Replacing the long-range repulsion in a 12-dot piece of the triangular lattice by a short-range lower bound

The dots, with one orbital each, lie on a triangular grid:

 1   2   3   4
   5       6
 7   8   9  10
  11      12

The 18 nearest-neighbour bonds are 1–2–3–4, 7–8–9–10, 1–5, 2–5, 3–6, 4–6, 5–7, 5–8, 6–9, 6–10, 7–11, 8–11, 9–12 and 10–12. The Hamiltonian is H = −t Σ hᵢⱼ + U Σ nᵢ↑nᵢ↓ + Σ Vᵢⱼnᵢnⱼ, where hᵢⱼ = Σσ (c†ᵢσ cⱼσ + h.c.) hops along a bond. Here t = 1 and U = 8, so energies are in units of t. The last sum has each pair of dots once. At r spacings apart, Vᵢⱼ is 2/r rounded to 0.01.

E₀ is the lowest energy of this finite extended Hubbard model with four electrons. How much of the repulsion can a short-range model keep, while staying below it as an operator?

Bounds are rounded outwards (lower ones down, upper ones up), and the uniform repulsion W is rounded down. Errors come from the printed numbers.

Up to one-body terms the repulsion is ½Σᵢⱼ Vᵢⱼnᵢnⱼ, with Vᵢᵢ = U. Its rows for inequivalent dots are:
dot 1: 8.00, 2.00, 1.00, 0.67, 2.00, 0.76, 1.15, 1.00, 0.76, 0.58, 0.76, 0.55
dot 2: 2.00, 8.00, 2.00, 1.00, 2.00, 1.15, 1.00, 1.15, 1.00, 0.76, 0.76, 0.67
dot 5: 2.00, 2.00, 1.15, 0.76, 8.00, 1.00, 2.00, 2.00, 1.15, 0.76, 1.15, 0.76
dot 7: 1.15, 1.00, 0.76, 0.58, 2.00, 0.76, 8.00, 2.00, 1.00, 0.67, 2.00, 0.76
dot 8: 1.00, 1.15, 1.00, 0.76, 2.00, 1.15, 2.00, 8.00, 2.00, 1.00, 2.00, 1.15
dot 11: 0.76, 0.76, 0.67, 0.55, 1.15, 0.76, 2.00, 2.00, 1.15, 0.76, 8.00, 1.00

Put xᵢ = nᵢ − ρᵢ, with ρ = (0.36, 0.27, 0.27, 0.36, 0.37, 0.37, 0.39, 0.29, 0.29, 0.39, 0.32, 0.32) rounded from the symmetry-averaged density of H's numerical ground state, so that Σxᵢ = 0; all eigenvalues below are on such neutral vectors. If V − W is positive semidefinite on them, dropping ½x·(V − W)x can only lower the energy. This is Onsager's argument, and it leaves the repulsion W and a one-body potential. The simpler model's ground state, tried in the full H, also gives an upper bound. A uniform on-site W can be as large as V's least eigenvalue, 5.194, whose charge pattern is (0.05, 0.27, −0.27, −0.05, −0.40, 0.40, 0.10, 0.46, −0.46, −0.10, −0.22, 0.22). With W = 5.19, the dropped term's mean in H's numerical ground state is spread over V's eigenvectors as follows.

eigenvalue v | ⟨x²⟩ along it | ½(v − 5.19)⟨x²⟩
5.194 | 0.3055 | 0.001
5.412 | 0.2983 | 0.033
5.436 | 0.3353 | 0.041
5.665 | 0.3296 | 0.078
6.057 | 0.3186 | 0.138
6.123 | 0.3172 | 0.148
6.442 | 0.2880 | 0.180
6.641 | 0.2789 | 0.202
7.778 | 0.1433 | 0.185
9.613 | 0.1157 | 0.256
10.488 | 0.0318 | 0.084

A small semidefinite program then chooses, for each of three ranges, a W that is positive semidefinite on neutral vectors and makes that mean nearly least, and V − W ⪰ 0 is checked exactly after rounding. The table has one entry of each symmetry class where some W isn't 0.

dot or pair | V | W on-site | W up to one bond | W up to two bonds
1 | 8.00 | 6.03 | 6.64 | 7.09
2 | 8.00 | 5.12 | 6.50 | 6.84
5 | 8.00 | 4.94 | 6.35 | 6.82
7 | 8.00 | 5.76 | 6.52 | 7.13
8 | 8.00 | 5.14 | 6.39 | 6.67
11 | 8.00 | 5.45 | 6.63 | 6.80
1–2 | 2.00 | 0 | 0.81 | 1.04
1–5 | 2.00 | 0 | 0.66 | 1.04
2–3 | 2.00 | 0 | 0.65 | 0.89
2–5 | 2.00 | 0 | 0.67 | 0.88
5–7 | 2.00 | 0 | 0.55 | 1.06
5–8 | 2.00 | 0 | 0.57 | 0.79
7–8 | 2.00 | 0 | 0.64 | 0.93
7–11 | 2.00 | 0 | 0.77 | 1.05
8–9 | 2.00 | 0 | 0.60 | 0.93
8–11 | 2.00 | 0 | 0.66 | 0.85
1–3 | 1.00 | 0 | 0 | 0.14
1–7 | 1.15 | 0 | 0 | 0.36
2–6 | 1.15 | 0 | 0 | 0.12
2–7 | 1.00 | 0 | 0 | 0.15
2–8 | 1.15 | 0 | 0 | 0.05
5–9 | 1.15 | 0 | 0 | 0.15
5–11 | 1.15 | 0 | 0 | 0.21
7–9 | 1.00 | 0 | 0 | 0.15
8–12 | 1.15 | 0 | 0 | 0.22

Each interacting model's energy is certified by Cholesky factorization in every spin sector, in about 2.2 s. The best determinant found, which breaks spin symmetry with |n↑ − n↓| up to 0.41, gives −3.287, which is 0.442 above the last row's upper bound. Errors are measured from that bound, as shares of this correlation energy.

W | largest eigenvalue of V − W | dropped term's mean in H's state | Σ⟨nᵢ↑nᵢ↓⟩ in the simpler model | E₀ ≥ | E₀ ≤ | lower bound's error
none (Hartree) | 10.49 | 8.515 | 0.34 | −12.964 | −2.179 | 2089%
uniform on-site | 5.30 | 1.346 | 0.09 | −5.166 | −3.617 | 325%
on-site | 5.07 | 1.039 | 0.09 | −4.862 | −3.614 | 256%
up to one bond | 2.38 | 0.323 | 0.06 | −4.062 | −3.720 | 75%
up to two bonds | 1.09 | 0.133 | 0.06 | −3.866 | −3.726 | 31%
all of V | 0.00 | 0.000 | 0.06 | −3.730 | −3.729 | –

Cutting V off in the fluctuations x, while keeping the one-body potential, isn't safe. Taking U alone or U and the bonds' Vᵢⱼ as W leaves least eigenvalues of −2.81 and −2.95 in V − W, and gives energies of about −1.266 and −3.586, both above E₀.